Densest packings on the simple cubic lattice that avoid given separations

The infinite simple cubic lattice consists of the integer points (x, y, z), with metric R² = x² + y² + z². Each site has an occupation n = 0 or 1. Pairs fall into symmetry classes, and no two particles may form a pair of an excluded class.

class | R² | example | pairs per site
1 | 1 | (0,0,0) to (1,0,0) | 3
2 | 2 | (0,0,0) to (1,1,0) | 6
3 | 3 | (0,0,0) to (1,1,1) | 4
4 | 4 | (0,0,0) to (2,0,0) | 3

Bound the greatest density θ of this hard-core gas, over all configurations, when the excluded classes are {1}, {1, 2}, {1, 2, 3} or {1, 2, 3, 4}.

An inequality that holds in every state of a small cluster can be averaged over all the cluster's symmetry images. That makes it a linear constraint on θ = ⟨n⟩ in any configuration, periodic or not. Below, a, b, c, … are the values on a cluster's sites, in order, and brackets give the classes of their pairs.

Excluding {1}.
On the pair a (0,0,0), b (1,0,0) [excluded], ⟨(1−a)(1−b)⟩ = 1 − 2θ ≥ 0. Hence θ ≤ 1/2.
With particles only where x + y + z ≡ 0 mod 2 (2-site cell, rock-salt order), θ = 1/2 is attained.

Excluding {1, 2}.
On the right triangle a (0,0,0), b (1,0,0), c (0,1,0) [all pairs excluded], only one particle fits, so 1 − 3θ ≥ 0. Hence θ ≤ 1/3.
On the square a (0,0,0), b (1,0,0), c (0,1,0), d (1,1,0) [all pairs excluded], only one particle fits, so 1 − 4θ ≥ 0. Hence θ ≤ 1/4.
With particles only at (0,0,0), with periods (1,1,1), (1,−1,1), (−1,1,1) (4-site cell, space group Im-3m), θ = 1/4 is attained.

Excluding {1, 2, 3}.
On the cube a (0,0,0), b (1,0,0), c (0,1,0), d (1,1,0), e (0,0,1), f (1,0,1), g (0,1,1), k (1,1,1) [all pairs excluded], only one particle fits, so 1 − 8θ ≥ 0. Hence θ ≤ 1/8.
With particles only at (0,0,0), with periods (2,0,0), (0,2,0), (0,0,2) (8-site cell, space group Pm-3m), θ = 1/8 is attained.

Excluding {1, 2, 3, 4}.
On a (0,0,−1), b (1,0,−1), c (0,−1,0), d (1,−1,0), e (0,0,0), f (1,0,0), g (2,0,0), k (0,1,0), l (1,1,0), m (0,0,1), o (1,0,1), add these lines, whose means follow the arrows:
  g − (a + b + c + d + e + f + k + l + m + o) → −9θ
  ao + bm + cl + dk − (ag + cg + gk + gm) → 0, in a further class 5, with R² = 5
Over 20 allowed states the least sum is −1, so 1 − 9θ ≥ 0. Hence θ ≤ 1/9.
With particles only where 4x − y − 2z ≡ 0 mod 9 (9-site cell, space group R-3), θ = 1/9 is attained.

excluded classes | sites in the largest cluster that the bound uses | upper bound | packing's density | gap relative to that density
{1} | 2 | 1/2 | 1/2 | 0
{1, 2} | 4 | 1/4 | 1/4 | 0
{1, 2, 3} | 8 | 1/8 | 1/8 | 0
{1, 2, 3, 4} | 11 | 1/9 | 1/9 | 0